Temple's inequality for the transverse-field Ising model on a triangular prism

The bonds ⟨ij⟩ are 1–2, 1–3, 1–4, 2–3, 2–5, 3–6, 4–5, 4–6, 5–6. With Pauli matrices, H = Σ J ZᵢZⱼ − Σ h Xᵢ. Enclose the lowest eigenvalue E₀ for
  (a) J = 1; h = 1
  (b) J = 1; h = 2

Bounds on energies and overlaps are rounded outwards (lower ones down, upper ones up). Percentages come from the rounded numbers as printed.

(a) No off-diagonal element is positive, so by Perron–Frobenius some ground state is nonnegative and has every symmetry. Up to the site permutations (1 5 3 4 2 6) and (1 2)(4 5), and flipping all spins, the amplitudes (with their weights) are ψ₁ on ↑↑↑↑↑↑ (2), ψ₂ on ↓↑↑↑↑↑ (12), ψ₃ on ↓↓↑↑↑↑ (12), ψ₄ on ↓↑↑↓↑↑ (6), ψ₅ on ↓↑↑↑↓↑ (12), ψ₆ on ↓↓↓↑↑↑ (2), ψ₇ on ↓↓↑↓↑↑ (12), ψ₈ on ↓↓↑↑↑↓ (6). The weight w counts the configurations that share an amplitude. H is symmetric for the squared norm Σ wψ², and ⟨H⟩ = Σ wψ(Hψ)/Σ wψ². On the amplitudes, H acts as
  (Hψ)₁ = 9ψ₁ − 6ψ₂
  (Hψ)₂ = −ψ₁ + 3ψ₂ − 2ψ₃ − ψ₄ − 2ψ₅
  (Hψ)₃ = −2ψ₂ + ψ₃ − ψ₆ − 2ψ₇ − ψ₈
  (Hψ)₄ = −2ψ₂ + ψ₄ − 4ψ₇
  (Hψ)₅ = −2ψ₂ − 3ψ₅ − 2ψ₇ − 2ψ₈
  (Hψ)₆ = −6ψ₃ + 3ψ₆
  (Hψ)₇ = −2ψ₃ − 2ψ₄ − 2ψ₅ − ψ₇
  (Hψ)₈ = −2ψ₃ − 4ψ₅ − 5ψ₈

Delete row and column 5. What is left maps (1, 1, 2, 2, 2, 2, 5) to (3, −4, −11, −8, −6, −10, −29), so none of its levels is below the smallest entry-by-entry ratio of the second vector to the first (Barta). By interlacing, the second level of these equations is at least β = −29/5. Then ⟨(H − E₀)(H − β)⟩ ≥ 0 gives E₀ ≥ ⟨H⟩ − σ²/(β − ⟨H⟩), for a state of variance σ² with ⟨H⟩ < β (Temple), while E₀ ≤ ⟨H⟩.

ψ = (0, 1, 1, 1, 2, 1, 1, 4) has Hψ = (−6, −4, −8, −5, −18, −3, −9, −30), and
  ⟨ψ|ψ⟩ = 12 + 12 + 6 + 48 + 2 + 12 + 96 = 188
  ⟨ψ|Hψ⟩ = −48 − 96 − 30 − 432 − 6 − 108 − 720 = −1440
  ⟨Hψ|Hψ⟩ = 72 + 192 + 768 + 150 + 3888 + 18 + 972 + 5400 = 11460
So ⟨H⟩ = −1440/188 = −360/47 ≤ −7.6595 and σ² = 11460/188 − (1440/188)² ≈ 2.2884. In terms of the three sums, Temple's bound is (β⟨ψ|Hψ⟩ − ⟨Hψ|Hψ⟩)/(β⟨ψ|ψ⟩ − ⟨ψ|Hψ⟩), so E₀ ≥ [−(29/5)·(−1440) − 11460]/[−(29/5)·188 + 1440] = −3885/437 ≥ −8.8902.

ψ = (1, 3, 4, 3, 10, 2, 5, 16) has Hψ = (−9, −23, −30, −23, −78, −18, −39, −128), and
  ⟨ψ|ψ⟩ = 2 + 108 + 192 + 54 + 1200 + 8 + 300 + 1536 = 3400
  ⟨ψ|Hψ⟩ = −18 − 828 − 1440 − 414 − 9360 − 72 − 2340 − 12288 = −26760
  ⟨Hψ|Hψ⟩ = 162 + 6348 + 10800 + 3174 + 73008 + 648 + 18252 + 98304 = 210696
So ⟨H⟩ = −26760/3400 = −669/85 ≤ −7.8705 and σ² = 210696/3400 − (26760/3400)² ≈ 0.0233. Then E₀ ≥ [−(29/5)·(−26760) − 210696]/[−(29/5)·3400 + 26760] = −867/110 ≥ −7.8819. This state's squared overlap with the ground state is at least (β − ⟨H⟩)/(β − E₀) (Eckart), and so by the lower bound at least 0.994.

Hence −7.8819 ≤ E₀ ≤ −7.8705, a gap of 0.40% of the trial energy's depth below the best unsymmetrized configuration (at −5). Numerically (uncertified) E₀ ≈ −7.8742, so the lower bound has 68% of the slack.

(b) Now
  (Hψ)₁ = 9ψ₁ − 12ψ₂
  (Hψ)₂ = −2ψ₁ + 3ψ₂ − 4ψ₃ − 2ψ₄ − 4ψ₅
  (Hψ)₃ = −4ψ₂ + ψ₃ − 2ψ₆ − 4ψ₇ − 2ψ₈
  (Hψ)₄ = −4ψ₂ + ψ₄ − 8ψ₇
  (Hψ)₅ = −4ψ₂ − 3ψ₅ − 4ψ₇ − 4ψ₈
  (Hψ)₆ = −12ψ₃ + 3ψ₆
  (Hψ)₇ = −4ψ₃ − 4ψ₄ − 4ψ₅ − ψ₇
  (Hψ)₈ = −4ψ₃ − 8ψ₅ − 5ψ₈

Delete row and column 5. What is left maps (2, 3, 5, 5, 5, 5, 5) to (−18, −25, −47, −47, −45, −45, −45), so β = −47/5.

ψ = (1, 2, 2, 2, 3, 1, 2, 4) has Hψ = (−15, −20, −24, −22, −41, −21, −30, −52), and
  ⟨ψ|ψ⟩ = 2 + 48 + 48 + 24 + 108 + 2 + 48 + 96 = 376
  ⟨ψ|Hψ⟩ = −30 − 480 − 576 − 264 − 1476 − 42 − 720 − 1248 = −4836
  ⟨Hψ|Hψ⟩ = 450 + 4800 + 6912 + 2904 + 20172 + 882 + 10800 + 16224 = 63144
So ⟨H⟩ = −4836/376 = −1209/94 ≤ −12.8617 and σ² = 63144/376 − (4836/376)² ≈ 2.5128. Then E₀ ≥ [−(47/5)·(−4836) − 63144]/[−(47/5)·376 + 4836] ≥ −13.5876.

ψ = (3, 6, 7, 7, 12, 5, 9, 16) has Hψ = (−45, −78, −95, −89, −160, −69, −113, −204), and
  ⟨ψ|ψ⟩ = 18 + 432 + 588 + 294 + 1728 + 50 + 972 + 1536 = 5618
  ⟨ψ|Hψ⟩ = −270 − 5616 − 7980 − 3738 − 23040 − 690 − 12204 − 19584 = −73122
  ⟨Hψ|Hψ⟩ = 4050 + 73008 + 108300 + 47526 + 307200 + 9522 + 153228 + 249696 = 952530
So ⟨H⟩ = −73122/5618 ≤ −13.0156 and σ² = 952530/5618 − (73122/5618)² ≈ 0.1422. Then E₀ ≥ [−(47/5)·(−73122) − 952530]/[−(47/5)·5618 + 73122] ≥ −13.0550. This state's squared overlap with the ground state is at least 0.989.

Hence −13.0550 ≤ E₀ ≤ −13.0156, a gap of 0.49% of the trial energy's depth below the best unsymmetrized configuration (at −5). Numerically E₀ ≈ −13.0250, so the lower bound has 76% of the slack.